Sums of squares for the gap of a 5-state chain with a matrix-product ground state

On an infinite chain with the states |0⟩, |1⟩, |2⟩, |3⟩, |4⟩, Ω has amplitudes ⋯A(s₁)A(s₂)⋯, where
A(0) = [[0,1,0], [0,0,−1], [1,0,0]]
A(1) = [[1,0,0], [0,−1,0], [0,0,1]]
A(2) = [[0,0,1], [1,0,0], [0,−2,0]]
A(3) = [[0,1,0], [0,0,2], [2,0,0]]
A(4) = [[1,0,0], [0,1,0], [0,0,−1]]
In H = Σhᵢ, each h projects 2 adjacent sites on the kernel of their density matrix in Ω. Bound the bulk gap Δ.

All bounds are rounded outwards (lower ones down, upper ones up). The percentage width comes from the printed bounds.

The entries of A(s₁)A(s₂) give the 2-site states that occur in Ω:
(1,1): |02⟩ + |11⟩ + |14⟩ + |20⟩ + 2|23⟩ + |32⟩ + |41⟩ + |44⟩
(1,2): −|01⟩ + |04⟩ + |10⟩ + |13⟩ − 2|22⟩ − |31⟩ + |34⟩ + |40⟩ + |43⟩
(1,3): −|00⟩ + 2|03⟩ + |12⟩ + |21⟩ − |24⟩ − |30⟩ + 2|33⟩ + |42⟩
(2,1): −|00⟩ − 2|03⟩ − |12⟩ + |21⟩ + |24⟩ + 2|30⟩ + 4|33⟩ + |42⟩
(2,2): 2|02⟩ + |11⟩ − |14⟩ + |20⟩ + |23⟩ − 4|32⟩ − |41⟩ + |44⟩
(2,3): −|01⟩ + |04⟩ + |10⟩ − 2|13⟩ + |22⟩ + 2|31⟩ − 2|34⟩ − |40⟩ + 2|43⟩
(3,1): |01⟩ + |04⟩ + |10⟩ + 2|13⟩ − 2|22⟩ + 2|31⟩ + 2|34⟩ − |40⟩ − 2|43⟩
(3,2): |00⟩ + |03⟩ − 2|12⟩ + 2|21⟩ − 2|24⟩ + 2|30⟩ + 2|33⟩ + 2|42⟩
(3,3): |02⟩ + |11⟩ − |14⟩ + 2|20⟩ − 4|23⟩ + 2|32⟩ − |41⟩ + |44⟩
They span 9 of 25 dimensions. Products of length 2 span all 3×3 matrices and 3 sites have exactly 9 zero-energy states. So on any longer stretch those differ only by their end indices, and Ω is the infinite chain's only one. The range of h, split into the parts P that it does not mix, is the orthogonal complement, spanned by these vectors:
P₁: |21⟩ − |42⟩; |00⟩ + |03⟩ + |21⟩ + 2|24⟩; 2|00⟩ + |12⟩ − |21⟩ + |33⟩; 2|12⟩ − |21⟩ − |24⟩ + 2|30⟩; 2|03⟩ − 2|12⟩ − 2|21⟩ + |24⟩ + |33⟩ − |42⟩
P₂: |04⟩ − |10⟩; |13⟩ − |34⟩; |04⟩ − |13⟩ + |40⟩ − |43⟩; 2|01⟩ + |04⟩ + |10⟩ − |13⟩ − |31⟩; |01⟩ − |10⟩ − |13⟩ − 2|22⟩ − |34⟩; 2|01⟩ + |31⟩ + 2|40⟩ + |43⟩
P₃: |11⟩ − |44⟩; |14⟩ − |41⟩; |11⟩ − 2|14⟩ − |20⟩ + |23⟩ + |32⟩ − |41⟩; 2|02⟩ − 2|11⟩ − |14⟩ + |20⟩ + |23⟩ + |32⟩ − |41⟩ − 2|44⟩; 3|02⟩ − |11⟩ + |14⟩ − 2|20⟩ − |23⟩ + |41⟩

The transfer map E(X) = ΣA(s)XA(s)ᵀ is [[2,2,1], [1,2,5], [5,4,2]] on X₁₁,X₂₂,X₃₃ and [[0,1,1], [−2,−2,3], [3,−2,0]] on X₁₂,X₂₃,X₃₁ (likewise transposed). From (x + 1)²(x − 8)(x³ + 2x² + 5x − 19)² = 0 its top eigenvalue is λ = 8, with left eigenvector L = diag(1, 1, 1) and right R = diag(16, 31, 34). The next in modulus is 3.35e^(±0.69πi), so the correlation length is 1.15.

One site has density matrix [[81,0,0,−5,0], [0,81,0,0,−49], [0,0,174,0,0], [−5,0,0,231,0], [0,−49,0,0,81]]/648. A single mode Σₓe^(ikx)(Oₓ − ⟨O⟩)Ω is orthogonal to Ω, so Δ is at most its energy f/S, where f and S are the Fourier sums over all x of ⟨O₀†HOₓ⟩ and of the connected Cₓ = ⟨O₀†Oₓ⟩. Cₓ and S come from unrounded values. The 9 best distinct bounds from the |s⟩⟨t|, with k the best multiple of π/2 or π/3 for each O:
O | ⟨O⟩ | C₀, C₁, C₂ | f | k | S | Δ ≤
|2⟩⟨0| | 0 | 1/8, 73/2592, 19/10368 | 0.1228 + 0.01237 cos k | 0 | 0.1883 | 0.718
|2⟩⟨1| | 0 | 1/8, −53/2592, −1/648 | 0.11787 − 0.015050 cos k | 2π/3 | 0.15599 | 0.804
|2⟩⟨2| | 29/108 | 0.196, −0.0293, 0.0111 | 0.215 − 0.0150 cos k | π | 95/336 | 0.814
|2⟩⟨4| | 0 | 1/8, −71/2592, 7/5184 | 0.1179 − 0.03032 cos k | 2π/3 | 0.1617 | 0.823
|3⟩⟨0| | −5/648 | 0.125, −0.0136, 0.00180 | 0.08626 − 0.005315 cos k | π | 0.1562 | 0.587
|3⟩⟨1| | 0 | 1/8, −103/5184, −67/6912 | 0.0829 − 0.0105 cos k | 2π/3 | 0.171 | 0.516
|3⟩⟨2| | 0 | 29/108, −91/1296, 7/20736 | 0.1863 − 0.02537 cos k | 2π/3 | 0.3668 | 0.543
|3⟩⟨3| | 77/216 | 0.229, −0.0275, 0.00610 | 0.2246 − 0.02218 cos k | π | 0.2993 | 0.825
|3⟩⟨4| | 0 | 1/8, −169/5184, −77/20736 | 0.0829 − 0.0162 cos k | 2π/3 | 0.178 | 0.512
Optimizing a plane wave of one tensor B that replaces the A's on 1, 2, 3 sites (36, 180, 900 parameters, 6 s) gives Δ ≤ 0.182, 0.165, 0.163 at k = 11π/16.

Lower bounds. Let εₘ be the least nonzero level of m consecutive terms with open ends. Terms more than 1 apart commute, so their products are ≥ 0, and ‖h‖ ≤ 1. Squaring the block and adding its translates, as Knabe did, then gives Δ ≥ (mεₘ − 1)/(m − 1), which no length below makes positive. More flexibly, a semidefinite program makes Σᵢⱼhᵢhⱼ/(m − |i − j|) − γΣhᵢ/m + Y⊗1 − 1⊗Y ≥ 0 on the block, where Y acts on the excited states of m − 1 terms, within each class of strings that they connect. Over all translates Y cancels and only distant products are missing, so H² ≥ γH and Δ ≥ γ.
m | largest matrix | εₘ ≥ | unknowns in Y | γ | seconds
2 | 42 | 0.1269 | 51 | fails (≈ −0.48) | 0.07
3 | 209 | 0.1448 | 2301 | 0.0947 | 6

What mattered at m = 3. Each version of that inequality is limited by a worst block state (uncertified), whose products at distance 0, 1, … add up to about the best γ, in units of its energy. With Y = 0 it has 39, 51, 10% of its energy on successive terms, whereas Y forces equal shares.
version | % of its energy in the leading parts of h | products by distance | γ
Y = 0 | P₂: 42, P₁: 36, P₃: 22 | 1.000, −1.279, 0.032 | none
no products beyond distance 1 | P₁: 41, P₂: 33, P₃: 26 | 1.000, −1.173 | none
full | P₁: 43, P₂: 32, P₃: 25 | 1.0000, −0.9843, 0.0791 | 0.0947
The best trial state puts 34, 42, 24% of its energy in P₁, P₂, P₃.

So 0.0947 ≤ Δ ≤ 0.163, a width of 42% of the upper bound. A ring of 6 sites has gap 0.158 (uncertified).